An electron and a repulsive charge in a quarter disc: Temple and Lehmann bounds

In effective atomic units, H = −½∇² + 1/r acts in the 2D continuum region r < 6, 0 < φ < π/2, with ψ = 0 at r = 6 and ψ = 0 on the flat part of the boundary. Enclose E, the lowest level with the angular factor sin 2φ. Levels are counted within that sector.

Bounds, including intermediate ones, are rounded outwards (lower ones down, upper ones up). Gaps and percentages come from the printed numbers.

If E < ρ ≤ E₂, the second level, then (H − E)(H − ρ) ≥ 0. That gives Temple's E ≥ ⟨H⟩ − variance/(ρ − ⟨H⟩) whenever ⟨H⟩ < ρ. Since 1/r ≥ 1/6, and the second level without it is at least 0.984, E₂ ≥ 1.150. Take ρ = 1.15.

The angular factor is an eigenfunction of the angular Laplacian with eigenvalue −4. Put r = 6x and write the radial function as r² f(x). On 0 < x < 1,
  Hf = [−x f″ − 5f′ + 12f]/(72x).
The measure is x⁵ dx, and f needs f(1) = 0. The first three basis functions are
  f₁ = 1 − x,  Hf₁ = (17/72)/x − 1/6
  f₂ = x − x²,  Hf₂ = −(5/72)/x + 1/3 − (1/6)x
  f₃ = x² − x³,  Hf₃ = −1/6 + (11/24)x − (1/6)x²
i, j | ⟨fᵢ, fⱼ⟩ | ⟨fᵢ, Hfⱼ⟩ | ⟨Hfᵢ, Hfⱼ⟩
1, 1 | 1/168 | 59/15120 | 293/103680
1, 2 | 1/252 | 1/378 | 1529/725760
2, 2 | 1/360 | 1/504 | 31/16128
1, 3 | 1/360 | 23/12096 | 629/362880
2, 3 | 1/495 | 31/20160 | 65/36288
3, 3 | 1/660 | 1/792 | 2627/1451520

Alone, f₁ has ⟨H⟩ = 59/90 ≈ 0.6556 and variance 0.04502. Subtracting 0.04502/0.4944 ≈ 0.0911 gives E ≥ 0.5645.
The 2×2 secular equation 90ε² − 189ε + 85 = 0 has roots 0.65244 and 1.4476 (rounded up), so E ≤ 0.65244. Lehmann's vector, which maximizes the Temple bound, is near
  f = 3f₁ − 2f₂ = 3 − 5x + 2x²,
  Hf = (61/72)/x − 7/6 + (1/3)x,
with ⟨H⟩ = 57/86 ≈ 0.6628 and variance 0.02025. Subtracting 0.02025/0.4872 ≈ 0.0416 gives E ≥ 0.6212.
The 3×3 secular equation 8064ε³ − 38304ε² + 51788ε − 19613 = 0 has roots 0.64351, 1.3928 and 2.7138 (rounded up), so E ≤ 0.64351. Lehmann's vector is near
  f = 2f₁ + 15f₂ − 13f₃ = 2 + 13x − 28x² + 13x³,
  Hf = −(41/72)/x + 41/6 − (203/24)x + (13/6)x²,
with ⟨H⟩ = 45097/70068 ≈ 0.6436176 and variance 3.7114e-4. Subtracting 3.7114e-4/0.50638 ≈ 0.0007329 gives E ≥ 0.642884.

More polynomials close the gap, which is given relative to Δ = E₂ − E ≈ 0.692:
functions | Ritz upper | Temple with Ritz's vector | Lehmann lower | gap/Δ | seconds
1 | 0.656 | 0.564 | 0.564 | 0.13 | 0.001
2 | 0.653 | 0.598 | 0.621 | 0.046 | 0.002
3 | 0.64351 | 0.64214 | 0.64289 | 9.0e-4 | 0.003
4 | 0.64350 | 0.64237 | 0.64299 | 7.4e-4 | 0.004
6 | 0.6434438 | 0.6434388 | 0.6434416 | 3.2e-6 | 0.006
8 | 0.6434436419 | 0.6434436349 | 0.6434436392 | 3.9e-9 | 0.009

The lower bound that each floor gives, with three functions (the last is min Hψ/ψ for a polynomial with one node):
floor | ρ | Lehmann
potential's minimum | 1.15 | 0.642893
local energy | 1.335 | 0.643083
At ρ = 1.15, raising the lower bound from 0.64289 to 0.6434436392 closes 89% of the 3-function gap.

The sector's lowest level of H + g/r is concave in g, with slope ⟨1/r⟩. Local-energy bounds put it above 0.67023 at g = 0.1, above 0.61650 at g = −0.1 and below 0.64345 at g = 0. The two chords give 0.2678 ≤ ⟨1/r⟩ ≤ 0.2695.